⁵¹Ca in the f7/2–p3/2–p1/2–f5/2 shell model with a surface delta force

⁵¹Ca is modelled as eleven neutrons outside an inert ⁴⁰Ca core, in the finite basis of the orbits 0f7/2, 1p3/2, 1p1/2 and 0f5/2 at ε = 0, 2.1, 4 and 6.5 MeV. They interact only through the surface delta force −4πA δ(Ω₁₂), with all radial integrals set to 1 and A = 0.5 MeV. Bound the ground-state energy E, the lowest of 15,666 levels.

After allowing for any numerical error, bounds are rounded outwards (lower ones down, upper ones up). Gaps come from the printed numbers, and each set of other percentages is rounded to sum to 100%, counting any unlisted rest.

Some diagonal elements of the interaction V, in MeV:
f7/2–f7/2, J = 0, 2, 4, 6: −2.00, −0.48, −0.23, −0.12
f7/2–p3/2, J = 2…5: −1.03, 0, −0.32, 0
f7/2–p1/2, J = 3, 4: 0, −0.44
p3/2–p3/2, J = 0, 2: −1.00, −0.20
p3/2–p1/2, J = 1, 2: 0, −0.40
p1/2–p1/2, J = 0: −0.50
Between J = 0 pairs in f7/2, p3/2, p1/2, f5/2, V ≈ [−2.00, −1.41, −1.00, −1.73; −1.41, −1.00, −0.71, −1.22; −1.00, −0.71, −0.50, −0.87; −1.73, −1.22, −0.87, −1.50].

Average over all determinants of (f7/2)⁸ (p3/2)³. Pair counts times means of the unrounded V are 28·(−0.2857) for f7/2–f7/2, 24·(−0.2500) for f7/2–p3/2 and 3·(−0.3333) for p3/2–p3/2. With Σε = 6.3, this centroid gives E ≤ −8.69.

H is the sum over 55 pairs of V + (ε₁ + ε₂)/10, whose lowest eigenvalues are at least −4.504 (J = 0), −2.835 (J = 2), −1.480 (J = 4) and −0.371 (J = 6). So E ≥ 55·(−4.504) ≥ −247.72. By Sasaki's bound one pair state holds at most (11 − 1)/2 = 5 pairs, so filling the multiplets gives E ≥ 5·(−4.504) + 25·(−2.835) + 25·(−1.480) ≥ −130.40.

Minimizing ⟨H⟩ over two-body density matrices that obey necessary conditions gives a lower bound. Coupled to good angular momentum, the matrix has 94 entries. D, Q and G require ⟨O†O⟩ ≥ 0 for O = aa, a†a† and a†a, and T1 and T2 require ⟨O†O + OO†⟩ ≥ 0 for a†a†a† and a†a†a, in blocks labelled by the rank of O. Where a row's optimum clearly violates a block not yet imposed, one is named.
conditions | blocks, largest size | E ≥ | gap | violated eigenvalue | time
D | 7, 8 | −247.68 | 4748% | G(1): −6.0 | 30 ms
DQ | 14, 8 | −156.48 | 2924% | G(1): −3.5 | 50 ms
DG | 15, 13 | −11.80 | 31% | Q(0): −0.11 | 80 ms
DQG | 22, 13 | −11.67 | 28% | T1(9/2): −0.036 | 70 ms
+T1 | 31, 28 | −11.38 | 22% | T2(9/2): −0.016 | 0.3 s
+T2 | 41, 89 | −11.15 | 18% | – | 2 s
From above, Hartree–Fock (0.1 s) gives −8.76 and diagonalization (15,666 states, 1 s) gives −10.27. So −11.15 ≤ E ≤ −10.27 MeV, with the lower bound from the +T2 row, whose own certificate isn't printed. Gaps to that upper bound are shares of 5.00 MeV, the depth of V's lowest eigenvalue.

In the trial state, the DQG certificate's squares make up its gap of 1.40 MeV (G 89%, D 7%, Q 4%). Of its 8 G blocks, these matter most. Listed, from unrounded values, are the lowest eigenvalue at the DQ optimum, the MeV lost if the block is dropped, its squares' value in the trial state, and the main transitions in its leading square.
block | eigenvalue | loss | value | transitions
(1) | −3.50 | 5.6 | 0.36 | 78% f5/2→f5/2, 11% f5/2→f7/2, 4% p1/2→p1/2
(3) | −3.50 | 1.9 | 0.45 | 23% f5/2→p1/2, 21% f7/2→f7/2, 16% f5/2→f5/2
(2) | −3.50 | 0.32 | 0.20 | 32% f5/2→f7/2, 21% p3/2→f7/2, 13% f5/2→p3/2
(4) | −3.41 | 0.26 | 0.12 | 32% f5/2→f7/2, 32% p1/2→f7/2, 25% f5/2→p3/2
(5) | −3.50 | 0.036 | 0.10 | 51% f7/2→f7/2, 37% p3/2→f7/2, 6% f5/2→f7/2

The orbits' occupations (uncertified), and the number of pairs in the fullest J = 0 state, with I the total spin:
optimum | f7/2 | p3/2 | p1/2 | f5/2 | pairs | ⟨I²⟩
DQ | 4.90 | 2.10 | 1.00 | 3.00 | 36.09 | −580.5
DQG | 7.59 | 2.92 | 0.20 | 0.28 | 1.35 | 0.1
+T1 | 7.51 | 2.88 | 0.31 | 0.30 | 1.46 | 0.3
+T2 | 7.48 | 2.93 | 0.31 | 0.28 | 1.54 | 0.5
Hartree–Fock | 8.00 | 2.99 | 0.01 | 0.004 | 1.00 | 3.8
diagonalization | 7.78 | 2.88 | 0.17 | 0.17 | 1.05 | 3.8
The +T2 optimum is still no state, as an odd number of nucleons has ⟨I²⟩ ≥ 3/4.

The lowest level of each of these spins, with the same H, has these two lower bounds and upper bound:
I | DQG | +T2 | E ≤
1/2 | −11.65 | −11.14 | −9.05
3/2 | −11.53 | −10.98 | −10.27
5/2 | −11.27 | −10.61 | −8.08
7/2 | −10.87 | −10.04 | −8.15
9/2 | −10.34 | −9.29 | −6.03
11/2 | −9.65 | −8.33 | −5.78
13/2 | −8.82 | −7.16 | −3.74
These figures can't order I = 1/2 or 5/2 against I = 3/2. Above the I = 3/2 level, I = 7/2 lies at 0.23 to 2.83, I = 9/2 lies at 0.98 to 4.95 and I = 11/2 lies at 1.94 to 5.20 MeV, and I = 13/2 lies above it too.